Free energy of the spin-½ anisotropic XY ferromagnet in a field on the NbO net at T = 6

The infinite NbO net has sites A, B and C in each cell (x,y,z). The bonds are A–B, A–B(−1,−1,0), A–C, A–C(−1,0,−1), B–C(0,1,0), B–C(0,0,−1) and their translates, where a bare letter means cell 0. Each site has Pauli matrices X, Y, Z, and H is the sum of −2 XᵢXⱼ − YᵢYⱼ over bonds and −3 Zᵢ over sites. Bound f = −T ln tr e^(−H/T) per site.

Bounds are rounded outwards (lower ones down, upper ones up). Gaps and their scale Δ come from the printed numbers, and Δ is rounded up.

Cover the lattice with copies of a tile of N sites. The product of their Gibbs states gives Nf ≤ −T ln tr e^(−H_tile/T) + ⟨cut bonds⟩ (Gibbs–Bogoliubov). For a lower bound, put bonds related by H's symmetries in one class, and divide each coupling in the tile by the share of its class that the tiles keep. H is then the mean of that tiling's symmetric images, and as f is concave in H, Nf is at least the scaled tile's free energy.

The tile 1 = A, 2 = B, 3 = C has these levels.
even number of ↓: on ↑↑↑, ↑↓↓, ↓↑↓, ↓↓↑, [−9, 0, −1, −1; 0, 3, −3, −3; −1, −3, 3, 0; −1, −3, 0, 3] gives −9.187, −1.118, 3, 7.304
odd number of ↓: on ↑↑↓, ↑↓↑, ↓↑↑, ↓↓↓, [−3, 0, −3, −1; 0, −3, −3, −1; −3, −3, −3, 0; −1, −1, 0, 9] gives −7.304, −3, 1.118, 9.187
With them unrounded, the trace is e^(1.53) + e^(1.22) + e^(1/2) + e^(0.19) + e^(−0.19) + … ≈ 12.804, and the cut bonds average zero, so f ≤ −5.0995. Scaling 1–2, 1–3 by 3 makes the trace e^(2.68) + e^(2.09) + e^(1.09) + e^(1/2) + e^(−1/2) + … ≈ 28.4527, so f ≥ −6.6965.

These are the bounds from the most compact tiles found, with times that leave out that search.
N | bonds kept | f ≥ | f ≤ | time
3 | 2 of 6 | −6.6965 | −5.0995 | 0.02 s
6 | 6 of 12 | −6.1733 | −5.2097 | 0.02 s
9 | 10 of 18 | −6.0513 | −5.2462 | 0.1 s

Now order the sites by z, then y, then x, then letter. Give each a shield, a few earlier sites, and let h be its bonds to earlier sites plus its field. By strong subadditivity, f is at least the mean over sites of ⟨h⟩ − T[S(site and shield) − S(shield)]. Each term alone is at least −T ln λmax(R), where R is e^(−h/T) traced over the site.
A has the earlier neighbours B(−1,−1,0), C(−1,0,−1), and R has eigenvalues 2.255, 2.372, 2.744, 2.861. Its shield then grows by B(0,−1,0), C(0,0,−1).
B has the earlier neighbours A, C(0,0,−1), and R has eigenvalues 2.255, 2.372, 2.744, 2.861. Its shield then grows by C(0,1,−1), C(1,1,−1).
C has the earlier neighbours A, B(0,−1,0), and R has eigenvalues 2.255, 2.372, 2.744, 2.861. Its shield then grows by C(−1,0,0), C(0,−1,0).
So −2 ln(2.861 × 2.861 × 2.861) gives f ≥ −6.31. The Markov entropy decomposition instead minimizes that mean over density matrices that agree wherever their images under H's symmetries overlap, with shields grown to k sites. Its gap to the best tiling's f ≤ −5.2462 is given relative to Δ = 1.48, the most that the best lower bound lets f lie below −T ln 2.
k | unknown averages | f ≥ | gap/Δ | time
2 | 12 | −5.9763 | 49% | 0.2 s
3 | 96 | −5.7060 | 31% | 0.6 s
4 | 447 | −5.6347 | 26% | 3 s

These are some uncertified averages in the density matrices that attain those bounds, with a dash where none of them holds the sites.
average | k = 2 | k = 3 | k = 4
⟨XX⟩ on A, B | 0.497 | 0.417 | 0.379
⟨YY⟩ on A, B | 0.090 | 0.099 | 0.105
⟨Z⟩ on A | 0.332 | 0.357 | 0.363
⟨XX⟩ on A, B(0,−1,0) | 0.850 | 0.407 | 0.293
⟨XX⟩ on B(−1,−1,0), B(0,−1,0) | – | 0.398 | 0.333
⟨XX⟩ on C(−1,0,−1), B(0,−1,0) | – | 0.802 | 0.391
⟨XX⟩ on B(0,−1,0), C(−1,0,0) | – | 0.791 | 0.715

With translations as the only lattice symmetry, k = 3 gives −5.8386. For comparison, the high-temperature series −T ln 2 − (19/2)T⁻¹ + (715/12)T⁻³ is no bound. It is set beside the bounds on f here.
T | k = 3 ≥ | tiles ≤ | series
24 | −17.035 | −16.936 | −17.027
12 | −9.116 | −8.905 | −9.075
6 | −5.706 | −5.246 | −5.466
3 | −4.736 | −3.840 | −3.039
3/2 | −4.657 | −3.420 | 10.281